Density-matrix bounds for SNO⁺ as O–N–S bends, (8e, 6o)

The model geometry is linear, with these bond lengths in Å: N–O 1.13; N–S 1.49. From there the angle O–N–S is set to θ = 90°, 105°, 120°, 135°, 150°, 165° and 180°. At each point H is the Coulomb Hamiltonian of 8 electrons in the 6 natural orbitals of a ¹A′ CASSCF/def2-SVP solution, with 11 inner orbitals (10 a′, 1 a″) kept full. This finite model is defined by its integrals in double precision, and its lower bounds say nothing about the continuum.

Orbitals at 165° (Cs labels; main atomic weights):
1 (a″): π(N–O, N–S); N 2p 57%, O 2p 24%
2 (a′): in-plane π(N–O, N–S); N 2p 56%, O 2p 24%
3 (a″): nonbonding π; S 3p 50%, O 2p 48%
4 (a′): nonbonding; S 3p 50%, O 2p 48%
5 (a′): in-plane π*(N–O, N–S); N 2p 41%, S 3p 30%
6 (a″): π*(N–O, N–S); N 2p 43%, S 3p 30%

E(θ) is H's lowest singlet eigenvalue, in millihartree (mEh) from −526.157 hartree. The correlation energy will mean its depth below the restricted Hartree–Fock solution of H that is reached from Φ, the closed-shell determinant of these orbitals with most weight in that state. How do the lower bounds hold up along this path, and do MP2 or coupled cluster fall below them?

Energy bounds are rounded outwards (lower ones down, upper ones up), and MP2, CCSD and CCSD(T) energies towards E. The bounds' gaps, and the percentages that follow, come from the printed numbers.

⟨H⟩ is linear in the one- and two-electron density matrices (the moments), so its minimum under conditions that every state obeys is a lower bound, here certified in interval arithmetic. The minimizing moments are called the optimum. With annihilators a, occupations n = a†a and their total N, ⟨B†B⟩ ≥ 0 for any linear combination B of monomials aa (D), a†a† (Q) or a†a (G). For aaa (T1) or a†aa (T2), the three-electron terms cancel in ⟨B†B + BB†⟩ ≥ 0. The moments are spin-invariant, and obey the sum rules ⟨X(N − 8)⟩ = ⟨XS_z⟩ = 0 for X = 1 or a†a.

Full CI gives the trial state Ψ (¹A′), which is numerically exact, so the gaps below are the lower bounds' own slack.
θ | natural occupations | weight of Φ | correlation energy | E ≤
90° | 1.99 1.97 1.93 1.86 0.16 0.10 | 0.88 | 119 | 23.072
105° | 1.98 1.97 1.92 1.50 0.53 0.10 | 0.70 | 162 | 22.90
120° | 1.96 1.96 1.90 1.79 0.26 0.14 | 0.81 | 158 | −38.06
135° | 1.96 1.96 1.90 1.87 0.18 0.14 | 0.85 | 149 | −92.95
150° | 1.96 1.96 1.90 1.89 0.15 0.13 | 0.87 | 143 | −124.22
165° | 1.97 1.96 1.90 1.90 0.13 0.13 | 0.87 | 139 | −139.810
180° | 1.97 1.97 1.90 1.90 0.13 0.13 | 0.88 | 138 | −144.459

Lower bounds, with each gap as a share of the correlation energy:
θ | DQ | DQG | DQG+T1 | DQG+T1+T2
90° | −284 (258%) | 13.29 (8.2%) | 15.24 (6.6%) | 21.294 (1.5%)
105° | −321 (212%) | 5.88 (11%) | 9.66 (8.2%) | 20.77 (1.3%)
120° | −330 (185%) | −52.99 (9.4%) | −51.55 (8.5%) | −41.09 (1.9%)
135° | −377 (191%) | −105.38 (8.3%) | −104.11 (7.5%) | −95.38 (1.6%)
150° | −404 (196%) | −135.09 (7.6%) | −134.01 (6.8%) | −126.24 (1.4%)
165° | −416 (199%) | −149.68 (7.1%) | −148.71 (6.4%) | −141.562 (1.3%)
180° | −420 (200%) | −153.96 (6.9%) | −153.03 (6.2%) | −146.123 (1.2%)
mean seconds | 0.04 | 0.06 | 0.1 | 0.6

Next is the DQG optimum, uncertified. An eigenvalue is the least value of a condition's mean square over B with coefficients of norm 1 (– if above −10⁻⁵).
θ | DQG gap | largest difference from Ψ's occupations | T1 eigenvalue | T2 eigenvalue | gap closed by T1
90° | 9.782 | 0.035 | −0.010 | −0.018 | 20%
105° | 17.02 | 0.060 | −0.022 | −0.040 | 22%
120° | 14.93 | 0.042 | −0.012 | −0.019 | 9.6%
135° | 12.43 | 0.032 | −0.0088 | −0.014 | 10%
150° | 10.87 | 0.026 | −0.0069 | −0.012 | 9.9%
165° | 9.87 | 0.023 | −0.0060 | −0.011 | 9.8%
180° | 9.501 | 0.022 | −0.0057 | −0.010 | 9.8%

At 90°, Ψ has the leading weights |222200⟩ 0.878, |222020⟩ 0.048, |221111⟩ 0.037 (digits are occupations of that point's natural orbitals, in order). The DQG optimum violates T1, for example on orbitals 2 [π(N–O, N–S)], 3 [nonbonding π] and 6 [π*(N–O, N–S)]. Take B₁ = a₃↑a₂↓a₂↑ and B₂ = a₆↓a₆↑a₃↑ (braces are anticommutators).
rounded mean of | Ψ | DQG
{B₁†, B₁} = n₂↑n₂↓n₃↑ + (1−n₂↑)(1−n₂↓)(1−n₃↑) = 1 − n₂↑ − n₂↓ − n₃↑ + n₂↑n₂↓ + n₂↑n₃↑ + n₂↓n₃↑ | 0.947 | 0.942
{B₂†, B₂} = n₃↑n₆↑n₆↓ + (1−n₃↑)(1−n₆↑)(1−n₆↓) | 0.014 | 0.007
{B₁†, B₂} = [n₃↑ + (1−n₃↑)]a†₂↑a†₂↓a₆↓a₆↑ = a†₂↑a†₂↓a₆↓a₆↑ | −0.088 | −0.105
In the last column the cross term's size exceeds the Cauchy–Schwarz limit √(0.942×0.007) = 0.081. For B = B₁ + 7B₂, ⟨B†B + BB†⟩ = 0.942 + 49×0.007 − 14×0.105 = −0.185, against 0.401 in Ψ. Alone, this 2×2 block, the better of two tried, gives E ≥ 13.40, closing 1.1% of the gap.

At 105°, where the DQG gap is largest in mEh, Ψ has the leading weights |222200⟩ 0.699, |222020⟩ 0.226, |221111⟩ 0.019. The DQG optimum violates T2, for example on orbitals 3 [nonbonding π], 4 [in-plane π*(N–O, N–S)] and 6 [π*(N–O, N–S)]. Take B₁ = a†₆↓a₆↑a₃↑ and B₂ = a†₄↓a₄↑a₃↑.
rounded mean of | Ψ | DQG
{B₁†, B₁} = n₃↑n₆↑(1−n₆↓) + (1−n₃↑)(1−n₆↑)n₆↓ = n₆↓ + n₃↑n₆↑ − n₃↑n₆↓ − n₆↑n₆↓ | 0.013 | 0.009
{B₂†, B₂} = n₃↑n₄↑(1−n₄↓) + (1−n₃↑)(1−n₄↑)n₄↓ | 0.006 | −0.001
{B₁†, B₂} = [n₃↑ + (1−n₃↑)]a†₄↓a†₆↑a₆↓a₄↑ = a†₄↓a†₆↑a₆↓a₄↑ | 0.002 | 0.010
The last column's −0.001 for B₂ is already impossible, and the cross term makes it worse. For B = B₁ − B₂, ⟨B†B + BB†⟩ = 0.009 − 0.001 − 2×0.010 = −0.012, against 0.015 in Ψ. Alone, this 2×2 block gives E ≥ 6.07, closing 1.1% of the gap.

That optimum also violates T1, for example on orbitals 2 [π(N–O, N–S)], 3 [nonbonding π] and 6 [π*(N–O, N–S)]. Take B₁ = a₆↑a₂↓a₂↑ and B₂ = a₆↑a₃↓a₃↑.
rounded mean of | Ψ | DQG
{B₁†, B₁} = n₂↑n₂↓n₆↑ + (1−n₂↑)(1−n₂↓)(1−n₆↑) = 1 − n₂↑ − n₂↓ − n₆↑ + n₂↑n₂↓ + n₂↑n₆↑ + n₂↓n₆↑ | 0.0367 | 0.0432
{B₂†, B₂} = n₃↑n₃↓n₆↑ + (1−n₃↑)(1−n₃↓)(1−n₆↑) | 0.0171 | 0.0064
{B₁†, B₂} = [n₆↑ + (1−n₆↑)]a†₂↑a†₂↓a₃↓a₃↑ = a†₂↑a†₂↓a₃↓a₃↑ | 0.0114 | 0.0193
In the last column the cross term's size exceeds the Cauchy–Schwarz limit √(0.0432×0.0064) = 0.0166. For B = B₁ − 2B₂, ⟨B†B + BB†⟩ = 0.0432 + 4×0.0064 − 4×0.0193 = −0.0084, against 0.0595 in Ψ. Alone, this 2×2 block gains next to nothing.

At 165°, Ψ has the leading weights |222200⟩ 0.874, |221111⟩ 0.041, |222020⟩ 0.022. The DQG optimum violates T2, for example on orbitals 1 [π(N–O, N–S)], 2 [in-plane π(N–O, N–S)], 3 [nonbonding π], 4 [nonbonding], 5 [in-plane π*(N–O, N–S)] and 6 [π*(N–O, N–S)]. Take B₁ = a†₄↓a₅↑a₃↑, B₂ = a†₂↓a₅↑a₁↑ and B₃ = a†₅↓a₆↑a₅↑.
rounded mean of | Ψ | DQG
{B₁†, B₁} = n₃↑(1−n₄↓)n₅↑ + (1−n₃↑)n₄↓(1−n₅↑) = n₄↓ − n₃↑n₄↓ + n₃↑n₅↑ − n₄↓n₅↑ | 0.0465 | 0.0636
{B₂†, B₂} = n₁↑(1−n₂↓)n₅↑ + (1−n₁↑)n₂↓(1−n₅↑) | 0.0180 | 0.0255
{B₃†, B₃} = n₅↑(1−n₅↓)n₆↑ + (1−n₅↑)n₅↓(1−n₆↑) | 0.0234 | 0.0129
{B₁†, B₂} = [n₅↑ + (1−n₅↑)]a†₂↓a†₃↑a₄↓a₁↑ = a†₂↓a†₃↑a₄↓a₁↑ | 0.0017 | 0.0006
{B₁†, B₃} = −[n₅↑ + (1−n₅↑)]a†₃↑a†₅↓a₆↑a₄↓ = −a†₃↑a†₅↓a₆↑a₄↓ | −0.0276 | −0.0301
{B₂†, B₃} = −[n₅↑ + (1−n₅↑)]a†₁↑a†₅↓a₆↑a₂↓ = −a†₁↑a†₅↓a₆↑a₂↓ | 0.0097 | 0.0104
For B = B₁ − B₂ + 2B₃, the last column gives ⟨B†B + BB†⟩ = 0.0636 + 0.0255 + 4×0.0129 − 2×0.0006 − 4×0.0301 − 4×0.0104 = −0.0225, against 0.0055 in Ψ. Alone, this 3×3 block gives E ≥ −149.29, closing 4.0% of the gap.

That optimum also violates T1, for example on orbitals 1 [π(N–O, N–S)], 2 [in-plane π(N–O, N–S)], 3 [nonbonding π] and 6 [π*(N–O, N–S)]. Take B₁ = a₃↑a₂↓a₂↑, B₂ = a₃↑a₁↓a₁↑, B₃ = a₆↑a₃↓a₁↑ and B₄ = a₆↓a₆↑a₃↑, with {B₁†, B₃} = 0.
rounded mean of | Ψ | DQG
{B₁†, B₁} = n₂↑n₂↓n₃↑ + (1−n₂↑)(1−n₂↓)(1−n₃↑) = 1 − n₂↑ − n₂↓ − n₃↑ + n₂↑n₂↓ + n₂↑n₃↑ + n₂↓n₃↑ | 0.92789 | 0.92197
{B₂†, B₂} = n₁↑n₁↓n₃↑ + (1−n₁↑)(1−n₁↓)(1−n₃↑) | 0.92677 | 0.92039
{B₃†, B₃} = n₁↑n₃↓n₆↑ + (1−n₁↑)(1−n₃↓)(1−n₆↑) | 0.02455 | 0.02431
{B₄†, B₄} = n₃↑n₆↑n₆↓ + (1−n₃↑)(1−n₆↑)(1−n₆↓) | 0.01026 | 0.01374
{B₁†, B₂} = [n₃↑ + (1−n₃↑)]a†₂↑a†₂↓a₁↓a₁↑ = a†₂↑a†₂↓a₁↓a₁↑ | 0.00181 | 0.00450
{B₁†, B₄} = [n₃↑ + (1−n₃↑)]a†₂↑a†₂↓a₆↓a₆↑ = a†₂↑a†₂↓a₆↓a₆↑ | −0.01117 | −0.02025
{B₂†, B₃} = [n₁↑ + (1−n₁↑)]a†₁↓a†₃↑a₆↑a₃↓ = a†₁↓a†₃↑a₆↑a₃↓ | −0.00660 | −0.00822
{B₂†, B₄} = [n₃↑ + (1−n₃↑)]a†₁↑a†₁↓a₆↓a₆↑ = a†₁↑a†₁↓a₆↓a₆↑ | −0.08120 | −0.10355
{B₃†, B₄} = −[n₆↑ + (1−n₆↑)]a†₁↑a†₃↓a₆↓a₃↑ = −a†₁↑a†₃↓a₆↓a₃↑ | 0.00660 | 0.00822
For B = B₁ + 3B₂ − 8B₃ + 28B₄, the last column gives ⟨B†B + BB†⟩ = 0.92197 + 9×0.92039 + 64×0.02431 + 784×0.01374 + 6×0.00450 − 56×0.02025 + 48×0.00822 − 168×0.10355 − 448×0.00822 = −0.25792, against 1.98760 in Ψ. Alone, this 4×4 block gains next to nothing.

MP2, CCSD (iterated from the CISD amplitudes) and CCSD(T) are floating-point values for the same H, on the restricted Hartree–Fock solution that Φ relaxes to. A ? means that the printed bounds do not decide. Unmarked values lie above E.
θ | HOMO–LUMO gap (hartree) | MP2 | CCSD | CCSD(T)
90° | 0.46 | 46.5 | 30.1 | 24.75
105° | 0.31 | 73.5 | 34.9 | 22.13 ?
120° | 0.38 | 2.9 | −17.4 | −34.8
135° | 0.44 | −74.7 | −73.6 | −90.4
150° | 0.48 | −109.6 | −106.3 | −122.1
165° | 0.51 | −126.4 | −122.7 | −137.84
180° | 0.52 | −131.4 | −127.6 | −142.54
None of the values shown falls below a lower bound.

One point's lower bound and another's upper bound enclose E(90°) − E(180°), which the trial energies put at 167.531.
conditions | at least | at most | width over that
DQG | 13.29 − (−144.459) = 157.749 | 23.072 − (−153.96) = 177.032 | 12%
DQG+T1 | 15.24 − (−144.459) = 159.699 | 23.072 − (−153.03) = 176.102 | 9.8%
DQG+T1+T2 | 21.294 − (−144.459) = 165.753 | 23.072 − (−146.123) = 169.195 | 2.1%
DQG+T1+T2 proves that 180° is the lowest of these points in this orbital space, whereas DQG+T1 cannot rule out 165°.